Is there a gap in a four-state chain with the moves 02 ↔ 20 and 03 ↔ 11?

Each site of an infinite chain has the states |0⟩, |1⟩, |2⟩, |3⟩, and H = Σhᵢ, where hᵢ acts on 2 consecutive sites as P₁ + P₂ + P₃, with orthogonal projectors on
P₁: 2|02⟩ + |20⟩
P₂: |03⟩ − 2|11⟩
P₃: the span of |21⟩, |23⟩
Bound Δ, the infimum of the positive spectrum over all finite defects and domain walls between zero-energy states.

All bounds are rounded outwards (lower ones down, upper ones up).

The moves conserve the counts N(2) and N(1) + 2N(3). Up to period 3, the repeating patterns on which no term acts are 0, 2, 3, 01, 13, 001, 013 and 133.

Upper bounds. H maps a finite defect in such patterns only to other shapes and positions of it, and any positive level among these is at least Δ. A search of hundreds of defects for low levels gave these examples:
- …333 021 000… and …333 201 000… form a closed class, which stays in place. On it 5H = [[9,2], [2,1]]. Here the lowest level is (5 − 2√5)/5 ≤ 0.1056.
- …333 0021 000…, …333 0201 000… and …333 2001 000… form a closed class, which stays in place. On it 5H = [[9,2,0], [2,5,2], [0,2,1]]. Here the lowest level is (5 − 2√6)/5 ≤ 0.02021.
- …333 0002 333… belongs to a closed class of 7 shapes, which stays in place. Here the lowest level is at most 0.008618.
- …222 00 0101… reaches more than 1000 shapes. Keeping 3, 10, 40, 200, 1000 of them, always adding the narrowest neighbour (widths up to 3, 5, 7, 12, 20), and minimizing ⟨H²⟩/⟨H⟩, which ignores zero modes, gives Δ ≤ 0.488, 0.162, 0.0162, 0.00593, 0.00592.

On 3 sites, h₁+h₂ splits the strings on which it acts into connected classes:
002 020 200 (and 1 more with this spectrum): [[4,2,0], [2,5,2], [0,2,1]]/5, eigenvalues 0, 3/5, 7/5
003 011 (and 6 more with this spectrum): [[1,−2], [−2,4]]/5, eigenvalues 0, 1
021 201: [[9,2], [2,1]]/5, characteristic polynomial 5x² − 10x + 1, eigenvalues (5 − 2√5)/5, (5 + 2√5)/5
023 203 211: [[9,2,0], [2,2,−2], [0,−2,9]]/5, eigenvalues 1/5, 9/5, 2
031 103 111: [[1,0,−2], [0,1,−2], [−2,−2,8]]/5, eigenvalues 0, 1/5, 9/5
121 (and 12 more with this spectrum): 1

Lower bounds. Let εₘ be the least nonzero level of m consecutive terms with open ends. Terms more than 1 apart commute, so their products are ≥ 0, and ‖h‖ ≤ 1. Squaring the block and adding its translates, as Knabe did, then gives Δ ≥ (mεₘ − 1)/(m − 1), which no length below makes positive. A semidefinite program also looks for a γ for which H² − γH splits into positive m-term pieces and positive distant products, so Δ ≥ γ.
m | largest matrix | εₘ ≥ | in the class of | unknowns in the program | γ | seconds
2 | 3 | 0.1055 | 021 | 4 | fails (≈ −0.60) | 0.03
3 | 6 | 0.0202 | 0021 | 38 | fails (≈ −0.037) | 0.09
4 | 10 | 0.00460 | 00021 | 255 | fails (≈ −0.0033) | 0.4
5 | 20 | 0.00111 | 000021 | 1497 | fails (≈ −0.00079) | 3

So Δ ≤ 0.00592, and none of these lower bounds is positive.